A moment bootstrap for the t–J model on a chain with four-rings, hexagons and four sites per cell at n = 5/8

Spin-½ electrons move on an infinite one-dimensional lattice with sites A, B, C and D in each cell, and the operators c are projected so that no site is doubly occupied. Each cell's bonds, with the far end's cell offset in brackets, are of three types:
  α: A–B, C–D
  β: A–C, B–D
  γ: B–D(1), C–A(1)
Each site has three bonds.

  H = Σ_bonds [−t T_ij + J(S_i·S_j − (1/4) n_i n_j)],

with T_ij = Σ_σ (c†_iσ c_jσ + h.c.), n_i = n_i↑ + n_i↓ and S_i the spin at i. Here t = 1 and J = 0.3. There are n = 5/8 electrons per site, or 5/2 per cell, and e is the ground-state energy per site. Which families of operators raise the lower bound on e most?

Bounds on e are rounded outwards (lower ones down, upper ones up), and a tiny safety margin can shift even round values. Gaps and percentages come from the rounded bounds.

For any operators O_a, the matrix ⟨O_a† O_b⟩ is positive semidefinite. The expectation values (moments) of a ground state averaged over the symmetries of H obey this. So the least energy of all symmetric moments that do, and that have the given density, is a lower bound, which a sum of squares certifies. Sites are named by position, so B1 is site B of cell 1. The equation of motion
  [c↑(A1), H] = −[c↑(C0) + c↑(B1) + c↑(C1)] − 0.075 [n(C0) + n(B1) + n(C1)] c↑(A1) + 0.15([S(C0) + S(B1) + S(C1)]·σ c(A1))↑ + 0.5 n(A1) [c↑(C0) + c↑(B1) + c↑(C1)] − (S(A1)·σ [c(C0) + c(B1) + c(C1)])↑
suggests which O to try, with σ the Pauli matrices.

Positive density matrices on single bonds, kept throughout, give e ≥ −1.2376. At that optimum the amplitudes g = ⟨c†_i↑ c_j↑⟩ around a site have Σg² = 3 × 0.1875² ≈ 0.105, within Pauli's limit ⟨n↑⟩(1 − ⟨n↑⟩) = 0.313 × 0.687 ≈ 0.215. Operators are taken from windows: those of radius 0 to 6, counted in bonds, around the site A0 hold 1, 4, 9, 14, 18, 22 and 26 sites. Taking as O every c_i and c†_i in the largest window gives −1.1420. That optimum has Σg² = 2 × 0.160² + 0.186² ≈ 0.086. The site is empty, spin up or spin down with probabilities 0.375, 0.3125 and 0.3125, and Cauchy–Schwarz limits Σg² to 0.375 × 0.3125 ≈ 0.117. With windows of radius 0, 1, 2, 3, 5 and 6 this bound is −1.2376, −1.2376, −1.1587, −1.1443, −1.1422 and −1.1420.

Upper bounds come from trial states. Uncorrelated sites, filled at random, have energy −45/1024. A Fermi sea with one fixed spin direction on each site in a quadrupled cell (a net spin of 0.12 per site, densities that differ by up to 0.26 on equivalent sites) gives e ≤ −0.6618. Matrix-product states of bond dimension 16, 40 and 100 give e ≤ −0.7894, −0.7913 and −0.7935, the last with Sᶻ = 1/2 per cell. A gap is the distance from a lower bound to −0.7935, relative to the energy −45/1024 + 0.7935 ≈ 0.7496 gained over the uncorrelated sites.

Each round now tries every remaining family and keeps the best. One-site operators fill the window of radius 3, and the others that of radius 2, which has 9 bonds. Here a pair i, j is a bond; a triple i, j, k is any three connected sites; l is two bonds from i; ñ_i = n_i − 2/3. Adjoints and all spin components are included. The 5-site ρ is the density matrix of the sites A0 B0 C0 D0 A1. A ground state also has ⟨[H, O]⟩ = 0, which is tried for number-conserving O of low degree whose equation needs no new moments. Trials above a size limit were skipped. Each entry is the rise of the rounded lower bound, in percent of the distance 0.3485 from −1.1420 to the upper bound, and 0 stands for anything under 0.05.
family | new moments at first | round 1 | round 2 | round 3 | round 4
{n_i, S_i, c†_i c_j} | 158 | 49.5 | 1.2 | 0.5 | 0.2
c_i c_j | 40 | 0 | 1.8 | 0 | 0
ñ_i c_j | 148 | 29.4 | 4.8 | 1.2 | 0.7
S_i c_j | 206 | 75.7 | kept | kept | kept
S_i S_j | 54 | 0 | 0 | 0 | 0
ñ_i ñ_j c_k | 641 | 6.8 | 1.3 | 0.6 | not tried
c_i c_j c_k | 311 | 0 | 0 | 0 | 0
ñ_i c_l | 249 | 0 | 0.6 | 0.6 | not tried
S_i c_l | 370 | 0 | 3.1 | 2.6 | kept
5-site ρ | 528 | 66.7 | 5.5 | kept | kept
⟨[H, O]⟩ = 0 | 0 | no equations | no equations | 0.3 | 0.1
Once S_i c_j is in, the gain from S_i c_l grows from 0% to 3.1%. Once S_i c_j is in, the gain from c_i c_j grows from 0% to 1.8%. Most of what 5-site ρ offered in round 1 is also supplied by S_i c_j. Most of what {n_i, S_i, c†_i c_j} offered in round 1 is also supplied by S_i c_j.

In the ladder each row adds to those above it. The last columns are some uncertified means at one optimum. Sums and limits use their unrounded values.
added | moments | largest matrix | seconds for this solve alone | lower bound | gap | T_ij on α | S_i·S_j on α | T_ij on β | S_i·S_j on β | T_ij on γ | Σg² | its Cauchy–Schwarz limit
bonds only | 10 | 2 | <0.1 | −1.2376 | 59% | 0.750 | −0.188 | 0.750 | −0.188 | 0.750 | 0.105 | 0.117
c_i | 44 | 26 | <0.1 | −1.1420 | 46% | 0.640 | −0.229 | 0.640 | −0.229 | 0.745 | 0.086 | 0.117
S_i c_j | 250 | 44 | 0.1 | −0.8783 | 11% | 0.536 | −0.079 | 0.536 | −0.079 | 0.570 | 0.056 | 0.117
5-site ρ | 732 | 44 | 0.9 | −0.8592 | 8.8% | 0.511 | −0.065 | 0.511 | −0.065 | 0.566 | 0.053 | 0.117
S_i c_l | 1239 | 72 | 3 | −0.8503 | 7.6% | 0.509 | −0.061 | 0.509 | −0.061 | 0.557 | 0.052 | 0.117
ñ_i c_j | 1537 | 90 | 4 | −0.8477 | 7.2% | 0.509 | −0.054 | 0.509 | −0.054 | 0.555 | 0.052 | 0.117

From the bound −0.8477 after round 4, leaving out c_i costs 0.0570; S_i c_j costs 0.0430; S_i c_l costs 0.0074; 5-site ρ costs 0.0038; ñ_i c_j costs 0.0026.

The gap 0.0542 of the best bound splits among the terms of H by the difference of their uncertified means:
term | coefficient per site | mean in the bound | in the best trial state | part of the gap
T_ij on α bonds | −0.5 | 0.5089 | 0.4833 | 0.0128
S_i·S_j on α bonds | 0.15 | −0.0543 | −0.0236 | 0.0046
T_ij on β bonds | −0.5 | 0.5089 | 0.4833 | 0.0128
S_i·S_j on β bonds | 0.15 | −0.0543 | −0.0236 | 0.0046
T_ij on γ bonds | −0.5 | 0.5553 | 0.5155 | 0.0199
Four smaller terms, not listed, make up −0.0007. These approximate parts add up to 0.0540.

Result: −0.8477 ≤ e ≤ −0.7935, a gap of 7.2%. The best mean-field energy found, −0.6618, is too high by 0.1317 to 0.1859.